How much frustration a ferromagnet on a modulated body-centred cubic lattice survives, J = (−1, J₂, −0.5)

Spins 1/2 sit on an infinite body-centred cubic lattice with a periodic pattern of couplings. Its 3D cell has four sites (A1 to A4), and A2(0,1,0) is A2 shifted by (0,1,0) cells. Each cell's 16 bonds form three symmetry classes:
class 1, J₁ = −1: A1–A2, A1–A3, A2–A4, A3–A4 (making squares)
class 2, J₂ > 0: A1–A2(0,1,0), A1–A3(1,1,1), A2–A4(1,1,1), A3–A4(0,1,0) (making squares)
class 3, J₃ = −0.5: A1–A2(−1,0,0), A1–A2(0,1,1), A1–A3(0,0,1), A1–A3(0,1,1), A2–A4(1,0,0), A2–A4(1,1,0), A3–A4(0,0,−1), A3–A4(1,1,0) (making sheets)
H = Σ J Sᵢ·Sⱼ counts each bond once, with ħ = 1. Bound J₂*, the largest J₂ at which the fully polarized state is a ground state.

Bounds are rounded outwards (lower ones down, upper ones up), and a tiny safety margin can shift even round values. Gaps and percentages come from the printed bounds.

Let p₁, p₂, p₃ average the singlet projector Π = 1/4 − S·S by class. A cell's energy exceeds the polarized state's by 4p₁ − 4J₂p₂ + 4p₃. Three spins obey aΠ₁₂ + bΠ₂₃ ≥ Π₁₃/(1/a + 1/b) for a, b > 0, like conductances in series. The path A1–A3(0,1,1)–A4(0,1,0)–A2(0,1,0) spans a class-2 bond. Sharing each ferromagnetic coupling among that path's symmetry copies gives 1 to its one class-1 bond and 1/2 to each of its two class-3 bonds. So J₂* ≥ 1/(1 + 2 × 2) = 1/5.

To test magnons of long wavelength, tilt the spins by small angles proportional to u = 0, 0, 0, 0 on A1, A2, A3, A4, growing by 0, 1 and 0 per cell along the axes. A bond's Π is then proportional to (Δu)², and by class Σ(Δu)² is 0, 4 × 1² = 4 and 4 × 1² = 4. So J₂* ≤ (0.5 × 4)/4 = 1/2 = 0.5.

Each of these optimized states lies below the polarized one for J₂ over its entry, by interval arithmetic.
state | J₂* ≤
two magnons over 3000 nearby relative positions, with Bloch phases (0°, 0°, 0°) per cell | 0.499
eight unentangled spins, repeated by (1,1,0) (1,0,1) (0,1,1), with p₂ = 0.50 | 0.501
one 16-site cluster, repeated by (1,2,1) (1,1,−1) (1,0,1), with p₂ = 0.60 | 0.450
one 16-site cluster joined by four 4-site gates, repeated by (1,2,1) (1,1,−1) (1,0,1), with p₂ = 0.60 | 0.447
A search for compact bound states of three or four magnons found none that beats one magnon.

Spread the coefficients of 4p₁ − 4J₂p₂ + 4p₃ over a cluster to make an operator W, perhaps with added terms whose weights cancel over equivalent places. If W ≥ 0, then summing its symmetry copies shows that no state lies below the polarized one, so J₂* ≥ J₂. Here are six of 47 clusters tried with tuned weights, each the best trade-off of bound and simplicity in its size range, except III, picked as a weaker contrast:
I, a class-1 bond with four of its 14 neighbours: A1, A2, A3(1,1,1), A4(1,1,1), A3(0,0,1), A4(1,1,0)
II, a class-3 square with four of its 20 neighbours: A1, A2(−1,0,0), A4(0,1,0), A3(0,1,1), A3, A1(−1,0,0), A2(0,1,0), A4(0,1,1)
III, a square with four of its 20 neighbours: A1, A3, A4(0,1,0), A2(0,1,0), A1(0,0,−1), A2(−1,0,0), A3(0,1,1), A4(1,1,0)
IV, a class-3 bond with nine of its 14 neighbours: A1, A2(−1,0,0), A3, A4, A3(0,0,1), A4(0,1,0), A3(0,1,1), A4(0,1,1), A1(−1,−1,−1), A1(−1,0,0), A2(0,1,0)
V, a square with nine of its 20 neighbours: A1, A3, A4(0,1,0), A2(−1,0,0), A1(−1,−1,−1), A2(0,1,0), A1(0,0,−1), A2(−1,0,−1), A3(0,1,1), A4, A3(0,0,1), A4(0,1,1), A1(−1,0,0)
VI, a square with ten of its 20 neighbours: A1, A3, A4(0,1,0), A2(−1,0,0), A1(−1,−1,−1), A2(0,1,0), A1(0,0,−1), A2(−1,0,−1), A3(0,1,1), A1(−1,0,0), A3(−1,0,0), A4, A3(0,0,1), A4(0,1,1)
The table has the best J₂ at which a search by Newton's method certified each, to 0.001, with the number of free weights in brackets.
cluster | sites | equal weights | tuned weights | added pair terms | added four-site terms | gap relative to 0.447 | seconds
I | 6 | 0.249 | 0.249 (2) | none free | none free | 44% | 0.3
II | 8 | 0.292 | none free | 0.292 (1) | none free | 35% | 0.6
III | 8 | 0.249 | 0.249 (1) | 0.292 (2) | 0.292 (3) | 35% | 0.8
IV | 11 | 0.198 | 0.303 (16) | 0.326 (37) | not run | 27% | 12
V | 13 | 0.149 | 0.317 (21) | 0.335 (53) | not run | 25% | 53
VI | 14 | 0.144 | 0.319 (24) | 0.338 (65) | not run | 24% | 55

At J₂ = 0.29, number the sites of II from 1 to 8 and share out these weights evenly:
Π, class 1, total 4: 4 over 1–5, 2–6, 3–7, 4–8
Π, class 2, total −1.16: −1.16 over 1–7, 2–8, 3–5, 4–6
Π, class 3, total 4: 4 over 1–2, 1–4, 2–3, 3–4
Interval Cholesky factorization proves W ≥ 0.0073 outside the polarized multiplet, where it vanishes, so J₂* ≥ 0.29. The table's 0.292 comes from a separate certificate at that J₂, with equal weights.

The best lower bound is the table's entry for VI with added pair terms, whose certificate isn't printed. So 0.338 ≤ J₂* ≤ 0.447. Cluster VI closes 56% of the distance from 0.2 to 0.447. The softest single magnon found would put the threshold at 0.500, which the state of one 16-site cluster joined by four 4-site gates proves too high by at least 0.053.